Twelve spin-polarized fermions on Haldane's sphere at 2l = 24 with Gaussian repulsion

N = 12 spin-polarized fermions share the 25 orbitals of one Landau level on a sphere, a finite shell with l = 12. That is one flux quantum above the value 2l = (7/3) N − 5 of Jain's ν = 3/7 state. With n_m the number of pairs of angular momentum 2l − m (m odd), and Haldane's pseudopotentials V_m as coefficients,
H = 0.124 n₁ + 0.015 n₃ + 0.002 n₅.
These are the rounded values for exp(−r²/2) in the n = 0 Landau level, with r the chord in magnetic lengths ℓ and radius √12. There is no neutralizing background. Bound the ground-state energy E.

Bounds are rounded outwards (lower ones down, upper ones up), and the certificate's constant down. Gaps come from the printed numbers, and the shares of the excess are rounded to sum to 100%.

The 12 numbers n_m ≥ 0 sum to 66. Spread evenly over the pair states they give 1.441, the mean energy of all 5,200,300 states. The occupations 0111000001111110000001110 of the L_z orbitals give E ≤ 0.995. An unrestricted determinant (0.1 s) gives E ≤ 0.919. The best vector in 110,780 occupation states (9 s) gives E ≤ 0.742. Gaps to the best upper bound are given as shares of the 0.699 gained below that mean.

Minimizing ⟨H⟩ over mean n_m, under conditions that every state obeys, bounds E from below. The rank-k density multipole has the square G_k = 12 + 2 Σ R_k(m) n_m ≥ 0, where the 6j symbol in R_k(m) = 25(−1)^m{12 12 24−m; 12 12 k} makes it a polynomial in x = (24 − m)(25 − m)/312 − 1: R₁ = x, R₂ = (312 x² + x − 104)/207.
The G_k with k ≤ 1 leave the bound at the trivial 0.
With G₁ and G₂ alone, the minimum 0.092 has n₅ ≈ 46.02, n₇ ≈ 3.93 and n₂₃ ≈ 16.06, where R₂ ≈ −0.430, −0.502, 0.981 and G₁ = G₂ = 0. Dually, with rounded multipliers, every V_m ≥ 0.0024 + 0.0070 R₁ + 0.0046 R₂, and Σ R_k n_m ≥ −6, so E ≥ 66·0.0024 − 6·0.0116 ≥ 0.088.
With G₁, …, G₃ alone, the minimum 0.334 has n₃ ≈ 20.11, n₅ ≈ 16.30, n₁₃ = 423/31 and n₁₅ ≈ 15.95, where R₃ ≈ −0.449, −0.312, 0.391, 0.173 and G₁ = G₂ = G₃ = 0. Dually, again with rounded multipliers, every V_m ≥ 0.0112 + 0.0288 R₁ + 0.0263 R₂ + 0.0137 R₃, so E ≥ 66·0.0112 − 6·0.0688 ≥ 0.326.
With G₁, …, G₄ alone, the minimum 0.382 has n₃ ≈ 24.70, n₅ ≈ 6.07, n₁₁ ≈ 22.50, n₁₃ ≈ 6.78 and n₂₃ ≈ 5.96, where R₄ ≈ −0.287, 0.194, −0.134, −0.388, 0.936 and G₁ = G₂ = G₃ = G₄ = 0.
With G₁, …, G₅ alone, the minimum 0.383 has n₃ ≈ 24.83, n₅ ≈ 5.72, n₁₁ ≈ 24.79, n₁₃ ≈ 3.72, n₂₁ ≈ 5.77 and n₂₃ ≈ 1.17, where R₅ ≈ 0.089, 0.344, −0.266, 0.079, −0.486, −0.904 and G₁ = G₂ = G₃ = G₄ = G₅ = 0.
Each row gives the bound, and the multipole that its minimum violates most, both from unrounded n_m.
conditions | E ≥ | gap | worst multipole | time
G_k, k ≤ 1 | 0.000 | 106% | G₂ = −51 | <1 ms
G_k, k ≤ 2 | 0.092 | 93% | G₃ = −47 | <1 ms
G_k, k ≤ 3 | 0.334 | 58% | G₄ = −17 | <1 ms
G_k, k ≤ 4 | 0.382 | 52% | G₁₁ = −19 | <1 ms
G_k, k ≤ 5 | 0.383 | 51% | G₁₁ = −11 | 2 ms
G_k, k ≤ 6 | 0.383 | 51% | G₁₁ = −11 | 1 ms
G_k, k ≤ 8 | 0.383 | 51% | G₁₁ = −11 | 2 ms
G_k, k ≤ 10 | 0.383 | 51% | G₁₁ = −11 | 5 ms
G_k, k ≤ 12 | 0.412 | 47% | G₁₃ = −2.5 | 6 ms
G_k, k ≤ 16 | 0.427 | 45% | G₂₁ = −0.17 | 5 ms
G_k, k ≤ 20 | 0.427 | 45% | G₂₁ = −0.17 | 9 ms
G_k, k ≤ 24 | 0.427 | 45% | all ≥ 0 | 8 ms
Onsager's choice, subtracting the potential's own multipole expansion, gives −0.125 (gap 124%).

A rounded certificate for the full linear program subtracts
0.04136 G₁ + 0.04258 G₂ + 0.02693 G₃ + 0.00843 G₄ + 0.00526 G₁₀ + 0.01023 G₁₁ + 0.01052 G₁₂ + 0.00646 G₁₃ + 0.00039 G₂₁
from H, leaving the constant −1.82592 and pair energies ≥ 0.03413. So E ≥ 66·0.03413 − 1.82592 ≥ 0.426. The best trial state's excess of 0.316 over that sits, by unrounded values, in G₃ (22%), G₄ (15%), G₂ (14%), G₁₂ (11%), G₁₁ (11%) and G₁₃ (9%), with the other 18% in smaller terms. The unrounded certificate, which isn't printed, proves the stronger 0.427.

For cubic O, O†O + OO† has no three-body part, so it constrains the n_m too. Its positivity for O = a†a†a† (T1: 31 blocks up to 4×4, 60 ms) gives 0.578 (gap 23%). Adding O = a†a†a (T2: 35 blocks up to 12×12, 0.2 s) gives 0.678 (gap 9.2%). In all, 0.678 ≤ E ≤ 0.742, with the lower bound from the run with T2, whose own certificate isn't printed.

The mean n_m for m ≤ 19 at each optimum, and the structure factor from all the unrounded n_m (uncertified):
m | x | spread evenly | linear program | + T1, T2 | best trial
1 | 0.77 | 10.34 | 0.57 | 3.32 | 3.98
3 | 0.48 | 9.46 | 22.82 | 16.59 | 15.44
5 | 0.22 | 8.58 | 7.13 | 8.59 | 8.48
7 | −0.02 | 7.70 | 0 | 4.67 | 5.72
9 | −0.23 | 6.82 | 6.77 | 6.69 | 7.10
11 | −0.42 | 5.94 | 10.41 | 8.06 | 7.58
13 | −0.58 | 5.06 | 10.90 | 6.56 | 5.92
15 | −0.71 | 4.18 | 1.48 | 4.06 | 3.93
17 | −0.82 | 3.30 | 0.25 | 2.43 | 2.72
19 | −0.90 | 2.42 | 0 | 2.05 | 2.29
G_k/12 for k = 1, …, 12, linear program: 0, 0, 0, 0, 0.52, 3.60, 1.12, 0.89, 0.46, 0, 0, 0.
+ T1, T2: 0.00, 0.07, 0.18, 0.33, 0.95, 1.96, 1.13, 0.77, 0.52, 0.35, 0.24, 0.22.
Best trial: 0.02, 0.09, 0.21, 0.47, 0.90, 1.70, 1.14, 0.75, 0.53, 0.37, 0.28, 0.28.

Adding ⟨H⟩ ≤ 0.742 and extremizing each quantity proves that every ground state has 3.29 ≤ ⟨n₁⟩ ≤ 4.15, 14.07 ≤ ⟨n₃⟩ ≤ 17.13, 9.28 ≤ ⟨G₆⟩ ≤ 29.22 and G₁ ≤ 1.71. As L(L + 1) = 156 G₁, its angular momentum is L ≤ 15, out of a possible 78.